Antiferromagnetic spin-1 bosons on the zigzag chain at filling 1

Each site of the infinite zigzag chain (short bonds join i to i + 1, and long bonds i to i + 2) holds any number of spin-1 bosons, with Cartesian components a, b, c, total number n and total spin S. A site has 2 short bonds and 2 long bonds.
H = −Σ_short K_ij − ½ Σ_long K_ij + Σ u_i, with K_ij = a_i†a_j + b_i†b_j + c_i†c_j + h.c. and u = 5n(n − 1) + ½(S² − 2n).
Bound e, the lowest energy per site at mean density ⟨n⟩ = 1.

Bounds and percentage ranges are rounded outwards (lower ends down, upper ends up). Gaps and other percentages come from the printed numbers.

Anderson's bound writes H as a sum of overlapping cluster Hamiltonians h, each at least its lowest level. Single bonds need no chemical potential here. Each h conserves N = Σ n, so small N can be diagonalized (levels at or near the minimum are rounded down, to certified floors). For the tail of large N, h is bounded by a sum of one-site floors, since ±K_ij ≤ n_i + n_j, and S² ≥ 0 gives u ≥ −6n + 5n².
A short bond has h = −K₁₂ + (1/3)(u₁ + u₂). For N = 0…2 the lowest levels are 0, −1, −1.0704. For whole n the floor is (5/3)n² − 3n ≥ 2n − 10/3 on each end, so h ≥ 2N − 20/3, which is at least −0.6667 from N = 3 on.
A long bond has 1/2 times the h of a short bond.
So e ≥ −1.0704 − 0.5352 ≥ −1.606.

Trial states bound e from above. The best Gutzwiller product of one-site states that was found has probabilities P(0), P(1), … ≈ 0.130, 0.744, 0.123, 0.003, <0.001, … with a condensate amplitude of 0.77. From its unrounded amplitudes, on-site energy 1.26 and hopping −1.76 give e ≤ −0.500. Products of clusters of 2 sites, holding 1/2 of the short bonds, give −0.553. Matrix-product states of bond dimension 2, 4 and 8 give −0.654, −0.724 and −0.742.

In the table, a cluster's bonds first have equal weights within a class, each with its share of its ends. Then each u, n and bond gets its own weight. The chemical potential is optimized for every entry. Sectors up to the listed N are certified one by one, on symmetric states, which hold the lowest level by Perron–Frobenius. A star is all the bonds at one site. An asterisk means that the tail's floor is reached, so a higher N could do better. Gaps from the reweighted bounds to −0.742 are relative to T = 1.71, the size of the hopping energy in the matrix-product state.
clusters | sites | N ≤ | states in the largest sector | e ≥ (equal) | e ≥ (reweighted) | gap | seconds
bonds | 2, 2 | 11 | 2184 | −1.606 | −1.606 | 51% | 0.7
pairs of adjacent bonds of one class | 3, 3 | 6 | 1561 | −1.205 | −1.172 | 25% | 0.5
triangles | 3 | 6 | 1561 | −1.165 | −1.165 | 25% | 0.1
two triangles on one bond | 4 | 8 | 37854 | −1.032 | −1.016 | 16% | 5
stars | 5 | 9 | 231271 | −0.951* | −0.929* | 11% | 63

For the stars, leaving the weights of n or of u unoptimized gives −0.950 or −0.944. With all weights free, also making equivalent sites agree on every P(n) up to n = 4 gives −0.916. Thus −0.916 ≤ e ≤ −0.742, and the Gutzwiller bound is too high by 14% to 25% of T.

With the hopping scaled by s, using reweighted triangles:
s | e ≥ | Gutzwiller e ≤
1/4 | −0.069 | 0.000
1/2 | −0.295 | 0.000
3/4 | −0.673 | −0.129
5/4 | −1.732 | −0.984
3/2 | −2.348 | −1.533
2 | −3.663 | −2.742
As e is concave in s, the true hopping energy at s = 1 is at least (−3.663 + 0.742)/1 = −2.921 and at most (−0.742 + 0.069)/0.75 < −0.897.